Pairing of 43 active spin-½ atoms in shells of an isotropic three-dimensional trap: quasi-spin bounds

The model keeps five levels at ε = 0, 1, 2, 3, 4 (in model units), with room for 1, 3, 6, 10, 15 time-reversed pairs. Of the 43 spin-½ atoms, one in level 5 stays unpaired (seniority 1), and its fixed energy 4 is left out. With p_j pairs in level j, and S₊ = Σ S_j₊ creating a pair in any state,
H = 2 p₂ + 4 p₃ + 6 p₄ + 8 p₅ − G S₊S₋, G = 0.3.
Bound the lowest energy E in this sector.

Bounds are rounded outwards (lower ones down, upper ones up), and the terms that go into them to the safe side. Gaps come from the printed numbers, unless stated otherwise.

Blocking leaves Ω = 1, 3, 6, 10, 14 places for 21 pairs. The levels are quasi-spins 1/2, 3/2, 3, 5, 7, with S_j₊S_j₋ = p_j(Ω_j − p_j + 1). The Fermi sea p = (1, 3, 6, 10, 1) gives E ≤ 98 − 0.3·(1·1 + 3·1 + 6·1 + 10·1 + 1·14) = 87.8. The total quasi-spin is ≤ 17, so its Casimir gives S₊S₋ ≤ 21·14 = 294 and E ≥ 98 − 0.3·294 = 9.8. The state φ that attains 294 fills each level to 21/34, and has energy (21/34)·202 − 88.2 ≤ 36.6.

Schur complement. The state φ draws 21 of 34 places without replacement, so its energy variance is (21·13/33)·[1364/34 − (202/34)²] ≤ 39.88. Orthogonal to φ the quasi-spin is ≤ 16, so S₊S₋ ≤ 20·13 and H ≥ 98 − 0.3·260 = 20. With φ's energy rounded down, the lower root of (36.56 − E)(20 − E) = 39.88 gives E ≥ 17.8.

Pair vibrations (RPA). Close the lowest four levels, with 20 pairs and energy 90. Let b = S_j₋/√Ω_j above and S_j₊/√Ω_j below. Then b†b is at most the number of excitations and [b, b†] ≤ 1, so Bogoliubov's sum of squares for true bosons, if stable, still bounds H from below. Give the bosons the coupling 0.037, and bound the other 0.263 of G by the Casimir. The modes solve
1/z + 3/(z − 2) + 6/(z − 4) + 10/(z − 6) + 14/(8 − z) = 1/0.037.
At z = 7.06 the left side is at most 0.142 + 0.593 + 1.961 + 9.434 + 14.894 < 1/0.037, so this chemical potential is stable, and the roots below that are ≤ 0.04, 2.11, 4.22 and 6.81. Their shifts from the closed levels give the zero-point energy, and the extra pair counts at the chemical potential, so E ≥ 90 + 7.06 − (0.04 − 0) − (2.11 − 2) − (4.22 − 4) − (6.81 − 6) − 0.263·294 ≥ 18.5.

Two-level pieces. Write H as a sum of four pieces, each with one step of the spectrum and a share of G, so that E is at least the sum of their minima. With q pairs above level k, a piece is tridiagonal in q, for two quasi-spins that Perron–Frobenius makes maximal.
k | piece | quasi-spins | q | lowest ≥
1 | 2 q − 0.003 S₊S₋ | 1/2, 33/2 | 20 to 21 | 39.15
2 | 2 q − 0.06 S₊S₋ | 2, 15 | 17 to 21 | 18.14
3 | 2 q − 0.108 S₊S₋ | 5, 12 | 11 to 21 | −3.85
4 | 2 q − 0.129 S₊S₋ | 10, 7 | 1 to 14 | −22.49
Piece 1 has diagonal (39.157, 41.181) and off-diagonal −0.003·(√273). Shifted by −39.15, its pivots are 0.00700, 1.7 > 0.
Piece 2 has diagonal (19.48, 21.6, 23.96, 26.56, 29.4) and off-diagonal −0.06·(√936, √1368, √1320, √840). Shifted by −18.14, its pivots are 1.34, 0.945, 0.611, 0.638, 6.5 > 0.
Summing all four, E ≥ 30.95.

Barta. No off-diagonal element of H is positive, so E is at least the least local energy Hψ/ψ of any ψ > 0. With the amplitude Π x_j^p_j on each placement of the 21 pairs, Hψ/ψ = Σ 2ε_j p_j − G[21 + (Σ p_j/x_j)(Σ (Ω_j − p_j) x_j)]. For x = 1, 0.86, 0.73, 0.62, 0.5, the five lowest of the 490 fillings p and the highest are
(1, 3, 6, 0, 11): 118 − 0.3·(21 + 34.708·7.7) ≥ 31.52
(1, 3, 6, 10, 1): 98 − 0.3·(21 + 30.837·6.5) ≥ 31.56
(1, 3, 3, 0, 14): 130 − 0.3·(21 + 36.598·8.39) ≥ 31.58
(1, 2, 4, 0, 14): 132 − 0.3·(21 + 36.806·8.52) ≥ 31.62
(1, 3, 5, 0, 12): 122 − 0.3·(21 + 35.338·7.93) ≥ 31.63
(0, 0, 5, 10, 6): 128 − 0.3·(21 + 34.979·8.31) ≥ 34.49
So E ≥ 31.52.

The projected BCS state (S₁₊ + 0.85 S₂₊ + 0.71 S₃₊ + 0.59 S₄₊ + 0.48 S₅₊)²¹|blocked⟩/21! has a squared norm of about 0.363, the t²¹ coefficient of (1 + t) (1 + 0.7225 t)³ (1 + 0.5041 t)⁶ (1 + 0.3481 t)¹⁰ (1 + 0.2304 t)¹⁴. It has ⟨p⟩ ≈ 0.831, 2.34, 4.26, 6.26, 7.31 and, from unrounded values, Σ 2ε_j⟨p_j⟩ ≤ 117.7513 and ⟨S₊S₋⟩ ≥ 282.8425, so E ≤ 117.7513 − 0.3·282.8425 ≤ 32.899. Barta's least and greatest local energies Hψ/ψ for a converged ψ > 0 (490 components, 30 ms) give 32.897 ≤ E ≤ 32.898, with ⟨p⟩ ≈ 0.832, 2.34, 4.27, 6.24, 7.31. That upper bound is a gain of 54.902 on the sea, of which this projected state misses 0.0018%.

The column G = 0.3 gives the gap from each lower bound above to 32.898, as a share of that gain. The other two use their own gains, and retuned, unrounded bounds.
method | G = 0.075 | G = 0.3 | G = 1.2 | time
Casimir | 359% | 42% | 9.0% | <1 ms
Schur | 336% | 27% | 0.51% | <1 ms
bosons | 152% | 26% | 5.9% | 0.1 s
two-level pieces | 50% | 3.5% | 0.23% | 0.1 s
Barta | 55% | 2.5% | 0.13% | 40 ms